Free energy of a mixed-spin Heisenberg cluster of five sites

Quantum spins a, b, c, d of size 1 and e of size 5/2 have H = ΣJ S·S′ = a·e + b·e + c·e + d·e. With ħ and Boltzmann's constant 1, bound F = −T ln Z at T = 3.

Bounds are rounded outwards (lower ones down, upper ones up), and the gaps between them come from the printed numbers.

There are 3⁴ × 6 = 486 states. With X = S(S + 1) = 2 and 35/4, the means mₙ of Hⁿ over them are m₁ = 0, m₂ = ΣJ²XX′/3 = (4×2×(35/4))/3 = 70/3 and, with no triangles, m₃ = −ΣJ³XX′/6 = −(4×2×(35/4))/6 = −35/3. Exact integer traces give the next ones as 2765/2, −26635/12, 8409065/72, −53066125/144.

Adding angular momenta, e·(a + b + c + d) ≥ −25/2, so H ≥ −25/2. Parallel spins give the ceiling 10.

Z/486 is the mean over the spectrum of φ(x) = exp(−(1/3)x), whose derivatives alternate in sign. A Gauss, Radau or Lobatto rule replaces the spectrum by a few weighted nodes with the same first K moments. It fixes none, one or both of those two ends as nodes, and the others are the roots of an orthogonal polynomial. By Hermite's remainder it overestimates Z if it has a node at −25/2, and otherwise underestimates it.
K = 2: Radau gives (56/431) φ(−25/2) + (375/431) φ(28/15) ≈ 8.381 + 0.467, so F ≥ −25.100.
   Radau gives (30/37) φ(−7/3) + (7/37) φ(10) ≈ 1.765 + 0.007, so F ≤ −20.274.
K = 3: Lobatto gives 0.06918 φ(−25/2) + 0.8073 φ(−28/61) + 0.1235 φ(10) ≈ 4.462 + 0.941 + 0.004, so F ≥ −23.622.
   Gauss, from the roots of 6x² + 3x − 140, gives 0.4742 φ((−3 − √3369)/12) + 0.5258 φ((−3 + √3369)/12) ≈ 2.584 + 0.114, so F ≤ −21.536.
K = 4: Radau, from the roots of 152x² − 459x − 2548, gives 0.037071 φ(−25/2) + 0.59496 φ(−2.8539) + 0.3680 φ(5.874) ≈ 2.3911 + 1.5404 + 0.0519, so F ≥ −22.706.
   Radau, from the roots of 98x² + 477x − 1288, gives 0.2908 φ(−6.800) + 0.6340 φ(1.933) + 0.07519 φ(10) ≈ 2.805 + 0.333 + 0.003, so F ≤ −21.992.
K = 5: Lobatto, from the roots of 8062x² + 10339x − 119224, gives 0.02381 φ(−25/2) + 0.4187 φ(−4.540) + 0.5008 φ(3.257) + 0.05670 φ(10) ≈ 1.536 + 1.902 + 0.169 + 0.002, so F ≥ −22.409.
   Gauss, from the roots of 214x³ + 323x² − 12518x − 5040, gives 0.1694 φ(−8.252) + 0.6012 φ(−0.3996) + 0.2294 φ(7.142) ≈ 2.652 + 0.687 + 0.021, so F ≤ −22.194.
K = 6: Radau, from the roots of x³ − 3.4423x² − 43.543x + 59.455, gives 0.01724 φ(−25/2) + 0.29354 φ(−5.8112) + 0.5342 φ(1.284) + 0.1550 φ(7.970) ≈ 1.112 + 2.037 + 0.348 + 0.011, so F ≥ −22.324.
   Radau, from the roots of x³ + 7.451765x² − 29.57151x − 101.6518, gives 0.0972487 φ(−9.44334) + 0.48508 φ(−2.4329) + 0.3727 φ(4.424) + 0.04493 φ(10) ≈ 2.2644 + 1.0915 + 0.0853 + 0.0016, so F ≤ −22.267.

Twenty traces took 0.04 s. Gaps are relative to −T ln 486 − F, which is 3.74 at the last row's midpoint, and K = 11 is skipped.
K | F ≥ | F ≤ | gap
6 | −22.324 | −22.267 | 1.5%
7 | −22.300 | −22.287 | 0.35%
8 | −22.2959 | −22.2932 | 0.072%
9 | −22.29475 | −22.29426 | 0.013%
10 | −22.294624 | −22.294554 | 0.0019%
12 | −22.2945927 | −22.2945915 | 3.2×10⁻⁵%
For the lower bound at K = 6, the bond-by-bond floor −14 gives −22.346.

Lieb's coherent-state bounds put Z/486 between those of classical spins of lengths S and S + 1. On this tree they are products of sinh(u)/u over bonds, where u is |J|/T times the two lengths. The shorter spins have u = 5/6 (×4) and the longer ones 7/3 (×4), so −27.96 ≤ F ≤ −19.91.

The susceptibility has χT = tr M²e^(−H/T)/Z, with M = ΣSᶻ. The same rules bound that trace, on the spectrum weighted by M², and it is divided by the opposite bound on Z. The mean of M² over all states is ΣX/3 = 67/12, that of M²H is (2/9)ΣJXX′ = 140/9, and higher powers of H give 2765/18, 30275/36, 2028635/216, 26080145/432. With K = 12:
T | F ≥ | F ≤ | χT ≥ | χT ≤
12 | −75.215 | −75.214 | 4.383 | 4.384
6 | −39.067 | −39.066 | 3.419 | 3.420
3 | −22.295 | −22.294 | 2.218 | 2.219
3/2 | −15.659 | −15.658 | 1.470 | 1.473
3/4 | −13.64 | −13.60 | 1.20 | 1.35